Which operators carry a lower bound: two N–H σ bonds and one empty orbital of ammonia oxide with its N–O bond stretched to 2.25 Å

Ammonia oxide (H₃NO, SMILES [NH3+][O-]), with its N–O bond stretched from 1.35 to 2.25 Å. Bond lengths in Å: N–H3, N–H4 1.04. We keep 4 electrons in 5 localized RHF/6-31G orbitals, and freeze the other 14. Filled in the mean field: 1 = σ(N–H4), 2 = σ(N–H3). Empty: 3 = p(O), 4 = σ*(N–H3), 5 = σ*(N–H4).

Let a_p and b_p remove an up and a down electron from orbital p, and E_pq = a_p†a_q + b_p†b_q. Then H = Σ h_pq E_pq + ½ Σ (pq|rs) (E_pq E_rs − δ_qr E_ps) is defined by these rounded integrals, with h_pq = h_qp and (pq|rs) = (qp|rs) = (rs|pq). Any others are set to zero. That can drop small repulsion integrals. With that and the rounding, this H is only a model of the active space. Energies are in millihartree.
h11 = −2478, h22 = −2477, h33 = −829, h44 = −1498, h55 = −1498, h12 = −213, h13 = −25, h14 = −51, h15 = −264, h23 = −25, h24 = −264, h25 = −51, h45 = −31
(11|11) = 741, (11|22) = 478, (11|33) = 243, (11|44) = 451, (11|55) = 667, (22|22) = 741, (22|33) = 243, (22|44) = 667, (22|55) = 451, (33|33) = 757, (33|44) = 233, (33|55) = 233, (44|44) = 658, (44|55) = 426, (55|55) = 658
(12|12) = 25, (13|13) = 4, (14|14) = 21, (15|15) = 173, (23|23) = 4, (24|24) = 173, (25|25) = 21, (34|34) = 3, (35|35) = 3, (45|45) = 18
(11|12) = 28, (11|13) = 6, (11|14) = 5, (11|15) = 44, (11|23) = 11, (11|24) = 120, (11|25) = 29, (11|34) = 11, (11|35) = −3, (11|45) = −2, (22|12) = 28, (22|13) = 11, (22|14) = 29, (22|15) = 120, (22|23) = 6, (22|24) = 44, (22|25) = 5, (22|34) = −3, (22|35) = 11, (22|45) = −2, (33|12) = −3, (33|13) = −15, (33|14) = −6, (33|15) = 35, (33|23) = −15, (33|24) = 35, (33|25) = −6, (33|34) = 3, (33|35) = 3, (33|45) = −8, (44|12) = 17, (44|13) = 8, (44|14) = 21, (44|15) = 114, (44|23) = 6, (44|24) = 4, (44|34) = −2, (44|35) = 8, (44|45) = −7, (55|12) = 17, (55|13) = 6, (55|15) = 4, (55|23) = 8, (55|24) = 114, (55|25) = 21, (55|34) = 8, (55|35) = −2, (55|45) = −7
(12|13) = 3, (12|14) = 19, (12|15) = 11, (12|23) = 3, (12|24) = 11, (12|25) = 19, (12|45) = 16, (13|14) = 3, (13|24) = 2, (13|35) = 3, (13|45) = 2, (14|15) = 2, (14|24) = −7, (14|25) = 15, (14|35) = 2, (14|45) = 17, (15|23) = 2, (15|24) = 58, (15|25) = −7, (15|34) = 3, (15|35) = 5, (15|45) = −7, (23|25) = 3, (23|34) = 3, (23|45) = 2, (24|25) = 2, (24|34) = 5, (24|35) = 3, (24|45) = −7, (25|34) = 2, (25|45) = 17

E₀ is the lowest energy of this finite-basis H for 4 electrons with total spin 0. ⟨H⟩ is linear in the moments γ_pq = ⟨E_pq⟩ and Γ(pq|rs) = ⟨E_pq E_rs⟩ − δ_qr γ_ps, the spin-free one- and two-electron reduced density matrices (RDMs). As H is real, we can take the state to be real, with γ_pq = γ_qp and Γ(pq|rs) = Γ(rs|pq) = Γ(qp|sr). Minimizing ⟨H⟩ over all values of the moments that meet a chosen set of necessary conditions is a semidefinite program, and gives a lower bound (the variational 2-RDM method, or bootstrap).

Our operators are the excitations E_pq, the triplet excitations M_pq = √6 b_p†a_q, the singlet pairs S_pq = b_q a_p + b_p a_q, the triplet pairs T_pq = √6 a_q a_p, the hole pairs S† and T†, and c_p = √2 a_p and c†. The square roots only clear fractions. Averaging a state over all directions of its spin leaves γ and Γ unchanged, so we always do so, for trial states too. Then γ and Γ determine the averages of our operators' products. Normal ordering gives
⟨M_pq†M_rs⟩ = 3δ_pr γ_qs − Γ(qp|rs) − 2Γ(qs|rp)
⟨S_pq†S_rs⟩ = Γ(pr|qs) + Γ(ps|qr)
⟨T_pq†T_rs⟩ = Γ(pr|qs) − Γ(ps|qr)
For holes, add 2δ_pq w_rs + 2δ_rs w_pq − δ_ps w_rq − δ_rq w_ps to each Γ(pq|rs), where w = δ − γ.

The N-representability conditions that we impose are:
- Sum rules, two for the number of electrons and one for the total spin: R = Σ γ_pp − 4, R_pq = Σ_r Γ(pq|rr) − 3γ_pq and V_pq = Σ_r Γ(pr|rq) are zero.
- Box bounds: 0 ≤ γ_pp ≤ 2, 0 ≤ Γ(pp|qq) ≤ 4, and any other γ is within ±1 and Γ within ±2.
- ⟨A†A⟩ ≥ 0 for each single operator A above.
- The square O†O has ⟨O†O⟩ ≥ 0 for every real combination O of the operators in a chosen basis, so that their moment matrix ⟨A†B⟩ is positive semidefinite. It has a block for each type of operator, and the constant 1 counts as type E. Complete blocks give the P (S, T), Q (S†, T†) and G (E, M) conditions.

This H is small enough to diagonalize, so we do that first. To make a trial state, we take the main kets of the exact lowest state, and optimize and round their amplitudes. This trial state, which we don't normalize, gives an upper bound. In its kets, pq creates the singlet pair a_p†b_q† + a_q†b_p†, and pp creates a_p†b_p†.
ψ = 200|11 22⟩ − 19|11 44⟩ − 19|22 55⟩ − 3|15 24⟩ − 2|11 55⟩ − 2|12 44⟩ + 2|12 45⟩ − 2|12 55⟩ − 2|22 44⟩ + 2|44 55⟩ − |11 24⟩ − |15 22⟩
Its energy is U ≈ −6604.438, and its correlation energy, counted from its first ket, is 38. The orbitals hold 1.98, 1.98, 0.00, 0.02 and 0.02 electrons. By the gap we mean U minus the lower bound, and by a gain or loss a rise or fall of the lower bound. We also use E₀ to judge our progress and decide when to stop.

We start with all 111 operators in the basis. The bound is then −6605.450, and the gap is 1.012. Adding the T1 and T2 conditions as well, ⟨O†O + OO†⟩ ≥ 0 for every cubic O, would leave 0.112. The question is which of our operators the bound needs, if we let the gap grow to a limit of about 8.2. Choices are made before rounding, and ties or very near ties are broken arbitrarily. Gains, losses and computed bounds follow from the rounded gaps, so a very small gain or loss shows as zero. Moments, matrix entries, weights and other diagnostics are each rounded from unrounded values, so they can disagree in the last digits, or show as zero when small. Numbers are computed in floating point unless they are called proved. Proved bounds are rounded outwards, and the windows between them come from the printed numbers, as do percentages. By the minimizer we mean the optimal moments, taken near their analytic centre if they aren't unique.

Leaving aside the smallest blocks:
block | operators | gap without it | gap with no other block
E | 26 | 44.5 | 36.6
M | 25 | 3.95 | 49.6
S | 15 | 1.934 | 1724
S† | 15 | 2.377 | 1631
T | 10 | 1.064 | 5484
T† | 10 | 1.012 | 5522

The dual solution is a certificate: it writes ⟨H⟩ as the bound plus nonnegative terms, such as weighted squares. A term's slack is its value in ψ, so the slacks add up to the gap and show where the bound, or ψ, falls short. In a tight certificate, an operator's square can therefore have a large weight only if the operator nearly annihilates ψ. A certificate's split into squares isn't unique, so squares that we quote in different places can come from different splits.

These are some of the certificate's main squares:
weight | operator | slack
463 | E15 + 0.17 E24 + 0.14 E22 − 0.41 + … | 0.09
450 | E24 + 0.14 E11 + 0.13 E55 − 0.35 + … | 0.08
97 | E11 + 0.95 E55 − 0.93 E22 − 0.89 E44 + … | 0.40
87 | M15 − 0.31 M13 + 0.26 M24 + 0.25 M55 + … | 0.07
80 | M24 − 0.36 M23 + 0.31 M44 − 0.22 M55 + … | 0.07
Since E15 takes an electron from the nearly empty σ*(N–H4), it nearly annihilates ψ, and its square averages to only 0.021 there.
The sum E11 + E55 counts the electrons in σ(N–H4) and σ*(N–H4) together, and that number fluctuates much less than its parts: its variance is 0.0012 in ψ, against 0.038 for E11 alone.
The sum E11 + E55 counts the electrons in σ(N–H4) and σ*(N–H4) together, and that number fluctuates much less than its parts: its variance is 0.0012 in ψ, against 0.038 for E55 alone.

Losses from leaving out sum rules instead: the R_pp → 0.000; the other R_pq → 0.000; the spin rules → 0.048; all but R → 0.153.

We first remove the whole of blocks T†, c and c†, which leaves a gap of 1.012. We then try removing each operator in turn, and drop E31, E32, E33, E34, E35, M33, M34, M35, S13, S14, S23, S25, S12†, S13†, S14†, S23†, S25†, S33†, S34†, S35†, T12, T34, T35 and T45, which add little. That leaves a gap of 1.053. From here we remove one operator at a time. Removing an operator is like adding an infinite ε to its diagonal entry in the moment matrix. As ε grows, the bound falls at the rate Z, the operator's diagonal entry in the certificate's Gram matrix. But Z shrinks as other operators take over, at first over the range r = −Z/(dZ/dε). So Zr is a rough guide to the loss. It is usually too low, and far too low if the others can't take over fully. One extra solve gives Z and r for every operator, from the interior-point solver's Hessian on the central path at a barrier weight of gap/200. The first time, we try every removal by solving again. After that we try the four with the least Zr, five at random, and those that lost least when last tried. We take the one that loses least, and the tables show it with a random sample of the others that we tried.

Next we remove these, with the gap after each: S45† → 1.057; M31 → 1.064; M32 → 1.071; T25 → 1.085; T14 → 1.092; M53 → 1.105; M43 → 1.112; S45 → 1.137; M22 → 1.168.

With 58 operators left, the gap is 1.168. We try 17 removals, and show 8.
operator | Z | r | Zr | loss
E12 | 42 | 0.030 | 1.3 | 1.589
M11 | 42 | 0.0093 | 0.39 | 0.355
M12 | 0.54 | 0.039 | 0.021 | 0.031
M41 | 0.011 | 3.5 | 0.039 | 0.052
M44 | 4.7 | 0.0044 | 0.021 | 0.033
M55 | 42 | 0.0038 | 0.16 | 0.349
S15† | 7.4 | 0.0024 | 0.018 | 0.057
S24† | 7.0 | 0.0021 | 0.015 | 0.064
We remove M12, which moves an electron from σ(N–H3) to σ(N–H4) and flips its spin. That makes the constant matter more: its loss rises from 1.010 to 1.677.
The new minimizer has Γ(55|55) = 0.0200 (0.0185 in ψ). For A = M11, B = M55 and C = M12,
⟨A†A⟩ = 3γ11 − 3Γ(11|11) = 0.00394
⟨A†B⟩ = −Γ(11|55) − 2Γ(15|51) = −0.00389, ⟨B†B⟩ = 3γ55 − 3Γ(55|55) = 0.0045
⟨A†C⟩ = 3γ12 − 3Γ(11|12) = 0.0090, ⟨B†C⟩ = −Γ(12|55) − 2Γ(15|52) = −0.0005, ⟨C†C⟩ = 3γ22 − 2Γ(11|22) − Γ(12|21) = 0.057
So O = A + 0.8B − 0.2C has ⟨O†O⟩ = −0.00056, against 0.0030 in ψ.

With 57 operators left, the gap is 1.199. We try 11 removals, and show 8.
operator | Z | r | Zr | loss
E11 | 129 | 0.0023 | 0.30 | 4.00
E44 | 91 | 0.0025 | 0.23 | 3.27
M21 | 0.56 | 0.040 | 0.022 | 0.029
M44 | 5.6 | 0.0043 | 0.024 | 0.029
S24 | 16 | 0.0026 | 0.042 | 12.05
S35 | 16 | 0.0022 | 0.035 | 0.106
S15† | 7.6 | 0.0024 | 0.018 | 0.056
S24† | 7.4 | 0.0022 | 0.016 | 0.072
We remove M21, which moves an electron from σ(N–H4) to σ(N–H3) and flips its spin. That makes the constant matter more: its loss rises from 1.677 to 2.19.
The new minimizer has Γ(55|55) = 0.0201 (0.0185 in ψ). For A = M11, B = M55 and C = M21,
⟨A†A⟩ = 3γ11 − 3Γ(11|11) = 0.00364
⟨A†B⟩ = −Γ(11|55) − 2Γ(15|51) = −0.00387, ⟨B†B⟩ = 3γ55 − 3Γ(55|55) = 0.0045
⟨A†C⟩ = −3Γ(11|12) = −0.0069, ⟨B†C⟩ = −Γ(12|55) − 2Γ(15|52) = −0.0005, ⟨C†C⟩ = 3γ11 − 2Γ(11|22) − Γ(12|21) = 0.056
So O = A + 0.8B + 0.1C has ⟨O†O⟩ = −0.00057, against 0.0026 in ψ.

With 56 operators left, the gap is 1.228. We try 12 removals, and show 5.
operator | Z | r | Zr | loss
M13 | 18 | 0.0025 | 0.045 | 0.191
M41 | 0.012 | 3.5 | 0.042 | 0.065
M44 | 6.5 | 0.0045 | 0.029 | 0.033
M52 | 0.011 | 3.4 | 0.037 | 0.050
T13 | 22 | 0.0013 | 0.029 | 0.055
We remove M44, which flips the spin in σ*(N–H3).
The new minimizer has Γ(44|44) = 0.0205 (0.0185 in ψ) and Γ(24|24) = −0.196 (−0.188 in ψ; coefficient 173 in ⟨H⟩, counting every term with this moment). For A = M13, B = M24, C = M44 and D = M42,
⟨A†A⟩ = 3γ33 − 2Γ(11|33) − Γ(13|31) = 0.0010
⟨A†B⟩ = −2Γ(12|43) − Γ(13|42) = −0.00171, ⟨B†B⟩ = 3γ44 − 2Γ(22|44) − Γ(24|42) = 0.0606
⟨A†C⟩ = −Γ(13|44) − 2Γ(14|43) = −0.0014, ⟨B†C⟩ = −3Γ(24|44) = −0.0043, ⟨C†C⟩ = 3γ44 − 3Γ(44|44) = 0.0033
⟨A†D⟩ = −Γ(13|24) − 2Γ(14|23) = −0.006, ⟨B†D⟩ = −3Γ(24|24) = 0.589, ⟨C†D⟩ = 3γ24 − 3Γ(24|44) = −0.023, ⟨D†D⟩ = 3γ22 − 2Γ(22|44) − Γ(24|42) = 5.93
So O = A + 0.9B + 0.8C − 0.08D has ⟨O†O⟩ = −0.0023, against 0.0044 in ψ.

Next we remove these, with the gap after each: T13 → 1.313; T23 → 1.342; M41 → 1.397; S15† → 1.469.

With 51 operators left, the gap is 1.469. We try 11 removals, and show 7.
operator | Z | r | Zr | loss
1 | 556 | 0.00029 | 0.16 | 4.28
M45 | 0.54 | 0.060 | 0.032 | 0.216
M52 | 0.010 | 3.6 | 0.036 | 0.058
M54 | 0.53 | 0.060 | 0.032 | 0.157
S11 | 0.43 | 0.19 | 0.082 | 8.59
S24† | 4.3 | 0.0054 | 0.023 | 0.057
S44† | 0.44 | 0.57 | 0.25 | 0.922
We remove S24†, which puts a singlet pair into σ(N–H3) and σ*(N–H3).
The new minimizer has Γ(12|14) = −0.0032 (−0.0001 in ψ; coefficient 38 in ⟨H⟩) and Γ(15|15) = −0.198 (−0.188 in ψ; coefficient 173 in ⟨H⟩). For A = S11†, B = S24† and C = S55†,
⟨A†A⟩ = 4 − 4γ11 + 2Γ(11|11) = 0.0418
⟨A†B⟩ = 2Γ(12|14) = −0.0064, ⟨B†B⟩ = 2 − γ22 − γ44 + Γ(22|44) + Γ(24|42) = 0.003
⟨A†C⟩ = 2Γ(15|15) = −0.396, ⟨B†C⟩ = 2Γ(25|45) = 0.000, ⟨C†C⟩ = 4 − 4γ55 + 2Γ(55|55) = 3.95
So O = A + 0.9B + 0.1C has ⟨O†O⟩ = −0.0070, against 0.0031 in ψ.

Next we remove M52, which leaves a gap of 1.572.

With 49 operators left, the gap is 1.572. We try 10 removals, and show 5.
operator | Z | r | Zr | loss
E23 | 107 | 0.0025 | 0.27 | 97.9
E53 | 15 | 0.0021 | 0.032 | 40.1
M54 | 0.58 | 0.061 | 0.035 | 0.149
S35 | 18 | 0.0013 | 0.023 | 0.073
T15 | 61 | 0.0051 | 0.31 | 0.424
We remove S35, which takes a singlet pair from p(O) and σ*(N–H4).
The new minimizer has Γ(23|25) = −0.030 (0.000 in ψ; coefficient 6 in ⟨H⟩), Γ(22|22) = 1.98, Γ(24|24) = −0.199, Γ(33|55) = 0.0007, Γ(34|54) = 0.0005, Γ(35|53) = 0.0003 and Γ(44|44) = 0.0213. For O = S35 + 0.8 S44 + 0.1 S22,
⟨O†O⟩ = [Γ(33|55) + Γ(35|53)] + 1.28Γ(44|44) + 0.02Γ(22|22) + 3.2Γ(34|54) + 0.4Γ(23|25) + 0.32Γ(24|24) = 0.0010 + 0.0273 + 0.0396 + 0.0016 − 0.0120 − 0.0637 = −0.0062, against 0.0030 in ψ.

With 48 operators left, the gap is 1.645. We try 11 removals, and show 6.
operator | Z | r | Zr | loss
E43 | 31 | 0.0013 | 0.040 | 41.9
M24 | 72 | 0.0068 | 0.49 | 2.45
M54 | 0.58 | 0.064 | 0.037 | 0.163
S12 | 0.084 | 1.2 | 0.10 | 0.123
S33 | 173 | 0.0011 | 0.19 | 52.0
S34 | 61 | 0.0019 | 0.12 | 0.123
We remove S12, which takes a singlet pair from σ(N–H4) and σ(N–H3).
The new minimizer has Γ(15|15) = −0.199 (−0.188 in ψ; coefficient 173 in ⟨H⟩). For A = S55, B = S11, C = S12 and D = S22,
⟨A†A⟩ = 2Γ(55|55) = 0.0407
⟨A†B⟩ = 2Γ(15|15) = −0.3973, ⟨B†B⟩ = 2Γ(11|11) = 3.95
⟨A†C⟩ = 2Γ(15|25) = 0.055, ⟨B†C⟩ = 2Γ(11|12) = 0.01, ⟨C†C⟩ = Γ(11|22) + Γ(12|21) = 1.96
⟨A†D⟩ = 2Γ(25|25) = −0.053, ⟨B†D⟩ = 2Γ(12|12) = 0.01, ⟨C†D⟩ = 2Γ(12|22) = 0.01, ⟨D†D⟩ = 2Γ(22|22) = 3.95
So O = A + 0.1B − 0.03C + 0.01D has ⟨O†O⟩ = −0.0015, against 0.00031 in ψ.

Next we remove these, with the gap after each: S34 → 1.882; M14 → 2.013; M54 → 2.140; M25 → 2.437.

With 43 operators left, the gap is 2.437. We try 11 removals, and show 7.
operator | Z | r | Zr | loss
E12 | 69 | 0.076 | 5.2 | 18.41
M11 | 33 | 0.010 | 0.33 | 0.392
M13 | 11 | 0.0037 | 0.041 | 0.489
M45 | 0.58 | 0.057 | 0.033 | 0.369
S11 | 0.29 | 0.19 | 0.055 | 8.20
S15 | 6.7 | 0.0026 | 0.017 | 12.00
S24 | 10 | 0.0029 | 0.029 | 12.01
We remove M45, which moves an electron from σ*(N–H4) to σ*(N–H3) and flips its spin.
The new minimizer has Γ(24|53) = −0.071 (0.00 in ψ; coefficient 6 in ⟨H⟩), γ33 = 0.002, γ55 = 0.022, Γ(22|33) = 0.002, Γ(23|32) = 0.00, Γ(23|54) = 0.00, Γ(44|55) = 0.00 and Γ(45|54) = 0.00. For O = M23 − 0.8 M45,
⟨O†O⟩ = [3γ33 − 2Γ(22|33) − Γ(23|32)] + 0.64[3γ55 − 2Γ(44|55) − Γ(45|54)] + 1.6[Γ(23|54) + 2Γ(24|53)] = 0.002 + 0.042 − 0.227 = −0.183, against 0.036 in ψ.

Next we remove M23, which leaves a gap of 3.09.

With 41 operators left, the gap is 3.09. We try 10 removals, and show 7.
operator | Z | r | Zr | loss
1 | 682 | 0.0014 | 1.0 | 220.1
E11 | 135 | 0.012 | 1.6 | 310
E15 | 430 | 0.050 | 22 | 92.2
E24 | 425 | 0.039 | 17 | 67.2
M11 | 20 | 0.0073 | 0.15 | 0.21
M13 | 2.9 | 0.0065 | 0.019 | 0.22
S24 | 12 | 0.0033 | 0.040 | 12.02
We remove M11, which flips the spin in σ(N–H4). That makes M15 matter more: its loss rises from 2.36 to 3.37.
The new minimizer has Γ(55|55) = 0.0219 (0.0185 in ψ). For A = M11 and B = M55,
⟨A†A⟩ = 3γ11 − 3Γ(11|11) = 0
⟨A†B⟩ = −Γ(11|55) − 2Γ(15|51) = −0.0050, ⟨B†B⟩ = 3γ55 − 3Γ(55|55) = 0.002
So O = A + 0.8B has ⟨O†O⟩ = −0.0067, against 0.0033 in ψ.

With 40 operators left, the gap is 3.30. We try 11 removals, and show 9.
operator | Z | r | Zr | loss
E41 | 0.24 | 5.5 | 1.3 | 20.49
E51 | 6.1 | 1.6 | 10 | 37.5
E55 | 80 | 0.0090 | 0.72 | 175.0
M13 | 3.6 | 0.0071 | 0.026 | 0.17
S15 | 7.3 | 0.0032 | 0.023 | 12.01
S22 | 0.27 | 0.43 | 0.12 | 8.21
S24 | 13 | 0.0037 | 0.048 | 12.00
S55 | 22 | 0.0039 | 0.086 | 6.36
T15 | 78 | 0.0022 | 0.17 | 0.44
We remove M13, which moves an electron from p(O) to σ(N–H4) and flips its spin.
The new minimizer has Γ(15|53) = −0.040 (0.00 in ψ; coefficient 10 in ⟨H⟩), γ33 = 0.002, γ55 = 0.023, Γ(11|33) = 0.002, Γ(13|31) = 0.00, Γ(13|55) = 0.000 and Γ(55|55) = 0.022. For O = M13 − M55,
⟨O†O⟩ = [3γ33 − 2Γ(11|33) − Γ(13|31)] + [3γ55 − 3Γ(55|55)] + 2[Γ(13|55) + 2Γ(15|53)] = 0.002 + 0.003 − 0.160 = −0.155, against 0.006 in ψ.

With 39 operators left, the gap is 3.47. We try 11 removals, and show 7.
operator | Z | r | Zr | loss
E45 | 16 | 0.030 | 0.48 | 19.90
M55 | 8.3 | 0.0090 | 0.075 | 0.17
S24 | 14 | 0.0037 | 0.052 | 12.01
S55 | 22 | 0.0039 | 0.086 | 6.38
S44† | 0.43 | 1.0 | 0.43 | 1.26
T15 | 80 | 0.0021 | 0.17 | 0.44
T24 | 69 | 0.0024 | 0.17 | 0.44
We remove M55, which flips the spin in σ*(N–H4).
The new minimizer has Γ(25|54) = −0.004 (0.000 in ψ; coefficient 34 in ⟨H⟩) and Γ(55|55) = 0.023 (0.018 in ψ). For A = M24, B = M55 and C = M42,
⟨A†A⟩ = 3γ44 − 2Γ(22|44) − Γ(24|42) = 0.064
⟨A†B⟩ = −Γ(24|55) − 2Γ(25|54) = 0.0088, ⟨B†B⟩ = 3γ55 − 3Γ(55|55) = 0.000
⟨A†C⟩ = −3Γ(24|24) = 0.613, ⟨B†C⟩ = −Γ(24|55) − 2Γ(25|54) = 0.009, ⟨C†C⟩ = 3γ22 − 2Γ(22|44) − Γ(24|42) = 5.92
So O = A − B − 0.1C has ⟨O†O⟩ = −0.015, against 0.0076 in ψ.

With 38 operators left, the gap is 3.64. We try 14 removals, and show 8.
operator | Z | r | Zr | loss
E14 | 93 | 0.013 | 1.2 | 27.4
E21 | 75 | 0.074 | 5.6 | 18.36
E51 | 6.2 | 1.6 | 10 | 37.9
S15 | 12 | 0.0038 | 0.046 | 12.03
S22 | 0.27 | 0.38 | 0.10 | 8.15
S24 | 12 | 0.0038 | 0.046 | 12.03
S55† | 0.45 | 1.0 | 0.45 | 1.31
T15 | 73 | 0.0025 | 0.18 | 0.48
We remove T15, which takes a triplet pair from σ(N–H4) and σ*(N–H4).
The new minimizer has Γ(12|54) = −0.0045 (−0.0014 in ψ; coefficient 32 in ⟨H⟩) and Γ(14|52) = 0.0009 (−0.0002 in ψ; coefficient 30 in ⟨H⟩). For A = T15 and B = T24,
⟨A†A⟩ = Γ(11|55) − Γ(15|51) = 0
⟨A†B⟩ = Γ(12|54) − Γ(14|52) = −0.0054, ⟨B†B⟩ = Γ(22|44) − Γ(24|42) = 0
So O = A + B has ⟨O†O⟩ = −0.011, against 0.0012 in ψ.

Next we remove T24, which leaves a gap of 4.12.

With 36 operators left, the gap is 4.12. We try 12 removals, and show 6.
operator | Z | r | Zr | loss
E52 | 0.31 | 4.1 | 1.3 | 20.78
M15 | 93 | 0.020 | 1.9 | 2.86
S22 | 0.33 | 0.41 | 0.14 | 8.04
S44 | 27 | 0.0054 | 0.15 | 6.05
S55 | 27 | 0.0054 | 0.15 | 6.05
S55† | 0.44 | 1.0 | 0.44 | 1.10
We remove S55†, which puts a singlet pair into σ*(N–H4).
The new minimizer has Γ(12|12) = −0.002 (0.004 in ψ; coefficient 25 in ⟨H⟩) and Γ(25|25) = −0.06 (−0.02 in ψ; coefficient 21 in ⟨H⟩). For A = S11†, B = S22†, C = S44† and D = S55†,
⟨A†A⟩ = 4 − 4γ11 + 2Γ(11|11) = 0.047
⟨A†B⟩ = 2Γ(12|12) = −0.004, ⟨B†B⟩ = 4 − 4γ22 + 2Γ(22|22) = 0.047
⟨A†C⟩ = 2Γ(14|14) = −0.10, ⟨B†C⟩ = 2Γ(24|24) = −0.41, ⟨C†C⟩ = 4 − 4γ44 + 2Γ(44|44) = 3.95
⟨A†D⟩ = 2Γ(15|15) = −0.42, ⟨B†D⟩ = 2Γ(25|25) = −0.12, ⟨C†D⟩ = 2Γ(45|45) = 0.02, ⟨D†D⟩ = 4 − 4γ55 + 2Γ(55|55) = 3.95
So O = A + B + 0.1C + 0.1D has ⟨O†O⟩ = −0.045, against 0.0002 in ψ.

With 35 operators left, the gap is 5.22. We try 10 removals, and show 7.
operator | Z | r | Zr | loss
E43 | 85 | 0.013 | 1.1 | 137.4
E44 | 80 | 0.0089 | 0.71 | 502
E53 | 86 | 0.013 | 1.1 | 137.5
S15 | 55 | 0.0058 | 0.32 | 12.38
S24 | 55 | 0.0057 | 0.31 | 12.35
S11† | 4.0 | 0.043 | 0.17 | 0.20
S44† | 0.49 | 0.60 | 0.29 | 0.20
We remove S11†, which puts a singlet pair into σ(N–H4).
The new minimizer has Γ(12|12) = −0.006 (0.004 in ψ; coefficient 25 in ⟨H⟩) and Γ(14|14) = −0.06 (−0.02 in ψ; coefficient 21 in ⟨H⟩). For A = S22†, B = S11† and C = S44†,
⟨A†A⟩ = 4 − 4γ22 + 2Γ(22|22) = 0.044
⟨A†B⟩ = 2Γ(12|12) = −0.011, ⟨B†B⟩ = 4 − 4γ11 + 2Γ(11|11) = 0.044
⟨A†C⟩ = 2Γ(24|24) = −0.412, ⟨B†C⟩ = 2Γ(14|14) = −0.12, ⟨C†C⟩ = 4 − 4γ44 + 2Γ(44|44) = 3.95
So O = A + 0.5B + 0.1C has ⟨O†O⟩ = −0.011, against 0.013 in ψ.

Next we remove these, with the gap after each: S22† → 5.42; S44† → 5.42.

Every removal that we try now would take the gap past our limit, so we stop. A check of all the removals shows that the cheapest, of M42, would raise it to 8.21. We end with these 32 operators, for which the bound is −6609.86 and the gap is 5.42:
Block E: all but E31, E32, E33, E34 and E35
Block M: M15, M24, M42, M51
Block S: S11, S15, S22, S24, S33, S44, S55

Losses don't add. Two operators that can stand in for each other lose more together than the sum, and two that need each other lose less. We try a random 40 of the 369 pairs that share an orbital or a block. These are the three that lose most relative to the sum, the two that lose least, and three more at random:
A | B | without A | without B | without both
E22 | E44 | 711 | 506 | 818
E22 | M42 | 711 | 2.79 | 713
E24 | M42 | 98.6 | 2.79 | 105.8
E24 | S24 | 98.6 | 12.25 | 164.7
E52 | S55 | 21.09 | 6.93 | 68.3
E54 | E55 | 19.31 | 506 | 568
E54 | S55 | 19.31 | 6.93 | 65.3
S22 | S33 | 9.85 | 52.0 | 53.9

The sum-of-squares certificate for the conditions that we chose, rounded to rational numbers and verified in exact arithmetic, proves E₀ ≥ −6609.86. These are some of its main squares:
weight | operator | slack
366 | E15 + 0.23 E24 + 0.21 E22 − 0.58 + … | 0.3
347 | E24 + 0.2 E11 + 0.19 E55 − 0.47 + … | 0.2
133 | E11 + 0.85 E55 + 0.49 E21 − 1.3 + … | 0.4
115 | E22 + 0.85 E44 + 0.49 E12 − 2 + … | 0.4
94 | M15 + 0.31 M24 − 0.11 M51 − 0.04 M42 | 0.1
85 | M24 − 0.1 M42 + … | 0.1
Since E24 takes an electron from the nearly empty σ*(N–H3), it nearly annihilates ψ, and its square averages to only 0.021 there.

With the trial state, we have proved −6609.86 ≤ E₀ ≤ −6604.43, a window of 5.43, or 14% of ψ's correlation energy. Our earlier diagonalization gave E₀ ≈ −6604.55, so the lower bound is off by 5.31 and the upper by 0.12.